Two electrons around a nucleus of mass 0.2 in two dimensions: for which nuclear charges is there provably no bound state?

Electrons 1 and 2 move in a plane around a nucleus of mass 0.2, particle 3, whose charge Z > 0 need not be whole. Masses are in units of the electron's. The distances of 1 and 2 from the nucleus are a and b, and from each other u. ∇ acts on the coordinates of all three, each scaled by the square root of its mass, and the centre of mass is at rest. E is the bottom of the spectrum. In units of 1/Z bohr and Z² hartree, with λ = 1/Z,
  H = −∇²/2 + V, with V = −1/a − 1/b + λ/u.
With electron 2 in its lowest orbital and electron 1 far away, the energy is E₀ = −1/3, so E ≤ E₀. The task is to prove that E = E₀, so that nothing lies below this threshold, for as small a λ as possible, and without a basis set. A bisection with variational calculations finds E < E₀ up to λ = 1.31 (computed), so no proof can reach that.

The configurations are |a − b| ≤ u ≤ a + b. The cosines of the triangle's angles at 1, 2 and 3 are c₁ = (a² + u² − b²)/(2au), c₂ = (b² + u² − a²)/(2bu) and c = (a² + b² − u²)/(2ab). If E < E₀, the lowest state is unique and has no nodes, so it is a function of a, b and u that is symmetric in a and b. With Δ = ∇²,
  |∇a|² = 6, |∇b|² = 6, |∇u|² = 2, ∇a·∇b = 5c, ∇a·∇u = c₁, ∇b·∇u = c₂, Δa = 6/a, Δb = 6/b, Δu = 2/u.

The local energy of φ = exp(−S₀ − S) is
  W = Hφ/φ = V + Δ(S₀ + S)/2 − |∇(S₀ + S)|²/2.
For any state ψ of this form, integration by parts gives ⟨ψ|H − W|ψ⟩ = ∫|∇ψ − ψ∇φ/φ|²/2 ≥ 0, so E ≥ inf W (Barta's inequality), and φ need not be normalizable. Here S must be finite inside the region. It may have cusps, but no kink across a surface, which would add a delta function to W. There is nothing to spare far away, so as a → ∞, φ must decay in b exactly as the orbital does, as exp(−b/3). So fix S₀ = ab/(3(a + b)), which does that for either electron, and allow only terms in S that do not disturb it. Write
  u(W − E₀) = M + λ,
where M does not depend on λ. Then E = E₀ whenever λ ≥ −inf M. M is concave in the coefficients of S, so optimizing them is a convex problem with one constraint for each configuration, and only a few constraints are active. Adding a multiple of f to S changes M at the rate u(Δf/2 − ∇(S₀ + S)·∇f). It can raise the best bound by at most its coefficient times the sum of these rates, weighted by the active constraints' Lagrange multipliers. Limits are for ε → 0⁺. Where M diverges, the constraint is that its leading coefficient is not negative, and the rates are those of that coefficient. The rates use the printed coefficients. Multipliers and optimized values are only computed. The multipliers add up to 1, apart from those where M diverges, and negligible ones are left out. “Proved” means that M ≥ the bound, with its denominators cleared, was verified rigorously for all configurations by Bernstein subdivision. Proved bounds on M are rounded down, and the final limit on Z is rounded to the safe side.

With S = 0,
  M = −u/a − u/b + u/3 + u(3a⁴ + 2a³b + 2ab³ − 5abu² + 3b⁴)/(3ab(a + b)³) − u(6a⁴ + 5a³b + 5ab³ − 5abu² + 6b⁴)/(18(a + b)⁴).
Start with S = α ln(2 + a + b).
With α = 0.3, M ≥ −4 is proved, which covers λ ≥ 4.
At the optimum, the active constraint is:
  (1) a = 1/ε + 0.82, b = 0.82, u = 1/ε (particle 1 far away, in line on the same side of 3): M → −α/123 − 293/75, multiplier 1

Each new term comes from a scan of simple ones, whose constants, like that in the starting S, are sized from a computed bound state of a related system. Every candidate in turn is added, with all the coefficients roughly optimized, and one is picked by how much it narrows the gap to λ = 1.31, with a penalty for a long Δf. The other candidates shown are sampled afterwards, favouring those that gain, but leaving out any that beat it or nearly tie. Pairs of the candidates shown are tried too, though some may be skipped. A pair is kept only if it looks clearly better than those tried that include the term picked and have no tiny coefficient. The search also tries dropping a term that it added earlier, or changing any constant in it. These tries are reported only when they are adopted.

Round 1. About 60 candidates are tried for a term βf, including these:
  f = a²b²/(20 + a + b)⁴, Δf = 24a²/(20 + a + b)⁴ + 24b²/(20 + a + b)⁴ + 40abc/(20 + a + b)⁴ − 40a²b(3 + 2c)/(20 + a + b)⁵ − 40ab²(3 + 2c)/(20 + a + b)⁵ + 40a²b²(6 + 5c)/(20 + a + b)⁶.
  f = a³b³/(a + b)⁵, Δf = 54a³b/(a + b)⁵ + 54ab³/(a + b)⁵ + 90a²b²c/(a + b)⁵ − 30a³b²(7 + 5c)/(a + b)⁶ − 30a²b³(7 + 5c)/(a + b)⁶ + 60a³b³(6 + 5c)/(a + b)⁷.
  f = a²b²/(2 + a + b)³, Δf = 24a²/(2 + a + b)³ + 24b²/(2 + a + b)³ + 40abc/(2 + a + b)³ − 30a²b(3 + 2c)/(2 + a + b)⁴ − 30ab²(3 + 2c)/(2 + a + b)⁴ + 24a²b²(6 + 5c)/(2 + a + b)⁵.
  f = u²/(2 + a + b)², Δf = 8/(2 + a + b)² − 12u²/(a(2 + a + b)³) − 12u²/(b(2 + a + b)³) − 8u(c₁ + c₂)/(2 + a + b)³ + 12u²(6 + 5c)/(2 + a + b)⁴.
  f = a²b²/(a + b)³, Δf = 24a²/(a + b)³ + 24b²/(a + b)³ + 40abc/(a + b)³ − 30a²b(3 + 2c)/(a + b)⁴ − 30ab²(3 + 2c)/(a + b)⁴ + 24a²b²(6 + 5c)/(a + b)⁵.
  f = ab(a² + b² − u²)/(a + b)³, Δf = 2(4a⁶ − 7a⁵b + 4a⁴b² + a⁴u² + 6a³b³ − 13a³bu² + 4a²b⁴ + 20a²b²u² − 5a²u⁴ − 7ab⁵ − 13ab³u² + 20abu⁴ + 4b⁶ + b⁴u² − 5b²u⁴)/(ab(a + b)⁵).
With all the coefficients optimized again:
  f | rate at (1) | best β | bound
  a²b²/(20 + a + b)⁴ | 0 | no gain (meaning under about 1% of what is left to gain)
  a³b³/(a + b)⁵ | 0 | no gain
  a²b²/(2 + a + b)³ | 8.7 | 0.31 | −2.66
  u²/(2 + a + b)² | 0.68 | 0.85 | −3.35
  a²b²/(a + b)³ | 8.7 | 0.24 | −2.91
  ab(a² + b² − u²)/(a + b)³ | 11 | 0.090 | −3.29
Keep a²b²/(2 + a + b)³, so that S = α ln(2 + a + b) + βa²b²/(2 + a + b)³.
With β = 0.3 and α = 0.6, M ≥ −2.67 is proved, which covers λ ≥ 2.67.
At the optimum, the active constraints are:
  (1) a = 1.545, b = 1.515, u = 3.06 (in line on opposite sides of 3): multiplier 0.53
  (2) a = 28.51, b = 1.71, u = 26.8 (in line on the same side of 3): multiplier 0.35
  (3) a = 1/ε + 4.05, b = 4.05, u = 1/ε (particle 1 far away, in line on the same side of 3): M → −79α/27 − 4.2β + 0.4, multiplier 0.12

Round 2. About 60 candidates are tried for a term γf, including these:
  f = ab(a² + b² − u²)/(2 + a + b)⁴.
  f = ab/(20 + a + b)³, Δf = 6a/(b(20 + a + b)³) + 6b/(a(20 + a + b)³) + 10c/(20 + a + b)³ − 6a(9 + 5c)/(20 + a + b)⁴ − 6b(9 + 5c)/(20 + a + b)⁴ + 24ab(6 + 5c)/(20 + a + b)⁵.
  f = a²b²/(5 + a + b)³, Δf = 24a²/(5 + a + b)³ + 24b²/(5 + a + b)³ + 40abc/(5 + a + b)³ − 30a²b(3 + 2c)/(5 + a + b)⁴ − 30ab²(3 + 2c)/(5 + a + b)⁴ + 24a²b²(6 + 5c)/(5 + a + b)⁵.
  f = ln(5 + a + b), Δf = 6/(a(5 + a + b)) + 6/(b(5 + a + b)) − 2(6 + 5c)/(5 + a + b)².
  f = ab/((2 + a + b)(a + b)).
  f = ab/(2 + a + b)³, Δf = 6a/(b(2 + a + b)³) + 6b/(a(2 + a + b)³) + 10c/(2 + a + b)³ − 6a(9 + 5c)/(2 + a + b)⁴ − 6b(9 + 5c)/(2 + a + b)⁴ + 24ab(6 + 5c)/(2 + a + b)⁵.
  f = a²b²/(20 + a + b)³, Δf = 24a²/(20 + a + b)³ + 24b²/(20 + a + b)³ + 40abc/(20 + a + b)³ − 30a²b(3 + 2c)/(20 + a + b)⁴ − 30ab²(3 + 2c)/(20 + a + b)⁴ + 24a²b²(6 + 5c)/(20 + a + b)⁵.
With all the coefficients optimized again:
  f | rates at (1), (2), (3) | weighted sum | best γ | bound
  ab(a² + b² − u²)/(2 + a + b)⁴ | 0.39, −0.028, 0 | 0.20 | 1.4 | −2.51
  ab/(20 + a + b)³ | −0.00026, −0.0042, 0 | −0.0016 | −40 | −2.63
  a²b²/(5 + a + b)³ | −0.0299, 1.51, −4.2 | 0.0087 | no gain
  ln(5 + a + b) | 1.3, −1.8, −2.9 | −0.29 | −0.90 | −2.53
  ab/((2 + a + b)(a + b)) | −0.90, −0.55, −1.3 | −0.83 | −0.38 | −2.42
  ab/(2 + a + b)³ | −0.12, −0.019, 0 | −0.070 | −3.9 | −2.39
  a²b²/(20 + a + b)³ | 0.00053, 0.64, −4.2 | −0.28 | no gain
Some of their pairs, including the one that looked best, as γf + δg:
  f | g | best γ, δ | bound
  a²b²/(5 + a + b)³ | ln(5 + a + b) | −0.28, −1.3 | −2.49
  a²b²/(5 + a + b)³ | ab/(2 + a + b)³ | −0.080, −4.0 | −2.38
  ab/((2 + a + b)(a + b)) | a²b²/(20 + a + b)³ | −0.61, −0.18 | −2.18
  ln(5 + a + b) | ab/(2 + a + b)³ | −0.39, −4.3 | −2.30
Keep ab/((2 + a + b)(a + b)) and a²b²/(20 + a + b)³, so that S = α ln(2 + a + b) + βa²b²/(2 + a + b)³ + γab/((2 + a + b)(a + b)) + δa²b²/(20 + a + b)³.
With δ = −0.2, γ = −0.6, β = 0.51 and α = 0.62, M ≥ −2.21 is proved, which covers λ ≥ 2.21.
At the optimum, the active constraints are:
  (1) a = 51.99, b = 2.89, u = 49.1 (in line on the same side of 3): multiplier 0.48
  (2) a = 2.05, b = 2.05, u = 4.1 (in line on opposite sides of 3): multiplier 0.31
  (3) a = 4.12, b = 0.26, u = 3.86 (in line on the same side of 3): multiplier 0.2
  (4) a = 1/ε + 0.8, b = 0.8, u = 1/ε (particle 1 far away, in line on the same side of 3): M → α/12 + 8.8β + 1.75γ + 8.8δ − 59/15, multiplier 0.01

Round 3. About 60 candidates are tried for a term ηf, including these:
  f = ab/(5 + a + b)³, Δf = 6a/(b(5 + a + b)³) + 6b/(a(5 + a + b)³) + 10c/(5 + a + b)³ − 6a(9 + 5c)/(5 + a + b)⁴ − 6b(9 + 5c)/(5 + a + b)⁴ + 24ab(6 + 5c)/(5 + a + b)⁵.
  f = ln(3 + a + b + u), Δf = 6/(a(3 + a + b + u)) + 6/(b(3 + a + b + u)) + 2/(u(3 + a + b + u)) − 2(7 + 5c + c₁ + c₂)/(3 + a + b + u)².
  f = (a² + b² − u²)/(5 + a + b)², Δf = 40/(5 + a + b)² − 12(a² + b² − u²)/(a(5 + a + b)³) − 12(a² + b² − u²)/(b(5 + a + b)³) − 8a(6 + 5c)/(5 + a + b)³ − 8b(6 + 5c)/(5 + a + b)³ + 8u(c₁ + c₂)/(5 + a + b)³ + 12(6 + 5c)(a² + b² − u²)/(5 + a + b)⁴.
  f = (a² + b² − u²)/(2 + a + b)², Δf = 40/(2 + a + b)² − 12(a² + b² − u²)/(a(2 + a + b)³) − 12(a² + b² − u²)/(b(2 + a + b)³) − 8a(6 + 5c)/(2 + a + b)³ − 8b(6 + 5c)/(2 + a + b)³ + 8u(c₁ + c₂)/(2 + a + b)³ + 12(6 + 5c)(a² + b² − u²)/(2 + a + b)⁴.
  f = ln(10 + u), Δf = 2/(u(10 + u)) − 2/(10 + u)².
With all the coefficients optimized again:
  f | rates at (1), (2), (3), (4) | weighted sum | best η | bound
  ab/(5 + a + b)³ | −0.013, −0.022, 0.12, 0 | 0.011 | no gain
  ln(3 + a + b + u) | −1.14, 0.743, 2.39, 0.208 | 0.16 | 0.95 | −2.13
  (a² + b² − u²)/(5 + a + b)² | −2.9, 1.4, −1.1, −4 | −1.2 | −0.71 | −1.91
  (a² + b² − u²)/(2 + a + b)² | −3.2, 3.3, −3.2, −4 | −1.2 | −0.46 | −2.02
  ln(10 + u) | 0.27, −0.064, 0.12, 0.33 | 0.14 | 1.4 | −2.07
Keep (a² + b² − u²)/(5 + a + b)², so that S = α ln(2 + a + b) + βa²b²/(2 + a + b)³ + γab/((2 + a + b)(a + b)) + δa²b²/(20 + a + b)³ + η(a² + b² − u²)/(5 + a + b)².
With η = −0.7, δ = −0.08, γ = −1.27, β = 0.4 and α = 1.27, M ≥ −1.92 is proved, which covers λ ≥ 1.92.
At the optimum, the active constraints are:
  (1) a = 6.05, b = 1.12, u = 4.93 (in line on the same side of 3): multiplier 0.579997
  (2) a = 3.215, b = 3.215, u = 6.43 (in line on opposite sides of 3): multiplier 0.42
  (3) a = 1/ε + 5, b = 5, u = 1/ε (particle 1 far away, in line on the same side of 3): M → −46α/15 − 8β − 7γ/5 − 8δ − 4η + 5/3, multiplier 0.000003
  (4) a = 5 + ε, b = ε, u = 5 (particle 2 at 3, in line on the same side of 3): εM → 15α/7 + 15γ/7, multiplier 0.23
  (5) a = 1.5/ε, b = 0.5/ε, u = 2/ε (both far away, in line on opposite sides of 3): εM → −6777β²/32768 − 6777βδ/16384 − 6777δ²/32768 − 387β/1024 − 387δ/1024 + 63/128, multiplier 0.063

Round 4. About 55 candidates are tried for a term ζf, including these:
  f = ab/(20 + a + b)², Δf = 6a/(b(20 + a + b)²) + 6b/(a(20 + a + b)²) + 10c/(20 + a + b)² − 4a(9 + 5c)/(20 + a + b)³ − 4b(9 + 5c)/(20 + a + b)³ + 12ab(6 + 5c)/(20 + a + b)⁴.
  f = a²b²/(5 + a + b)³.
  f = a²b²/(a + b)³.
  f = ln(1 + u), Δf = 2/(u(1 + u)) − 2/(1 + u)².
  f = 1/(10 + a + b + u), Δf = −6/(a(10 + a + b + u)²) − 6/(b(10 + a + b + u)²) − 2/(u(10 + a + b + u)²) + 4(7 + 5c + c₁ + c₂)/(10 + a + b + u)³.
With all the coefficients optimized again:
  f | rates at (1), (2), (3), (4), (5) | weighted sum | best ζ | bound
  ab/(20 + a + b)² | −0.0010, −0.019, −1.4, 0.12, 0 | 0.019 | no gain
  a²b²/(5 + a + b)³ | 0.41, −0.24, −8, 0, −0.51 | 0.10 | 0.56 | −1.86
  a²b²/(a + b)³ | 0.73, −2.2, −8, 0, −0.51 | −0.53 | −0.17 | −1.84
  ln(1 + u) | 0.13, −0.43, 0.33, 0, 0 | −0.11 | −0.37 | −1.89
  1/(10 + a + b + u) | 0.024, −0.0078, 0, −0.038, 0 | 0.0019 | no gain
Keep a²b²/(a + b)³, so that S = α ln(2 + a + b) + βa²b²/(2 + a + b)³ + γab/((2 + a + b)(a + b)) + δa²b²/(20 + a + b)³ + η(a² + b² − u²)/(5 + a + b)² + ζa²b²/(a + b)³.
With ζ = −0.16, η = −0.7, δ = −0.26, γ = −1.28, β = 0.74 and α = 1.29, M ≥ −1.86 is proved, which covers λ ≥ 1.86.
The search went further, but those steps are left out, as each gained little or was not proved.

In all, S = 1.29 ln(2 + a + b) + 0.74a²b²/(2 + a + b)³ − 1.28ab/((2 + a + b)(a + b)) − 0.26a²b²/(20 + a + b)³ − 0.7(a² + b² − u²)/(5 + a + b)² − 0.16a²b²/(a + b)³
proves that no such state lies below the threshold if Z ≤ 0.537.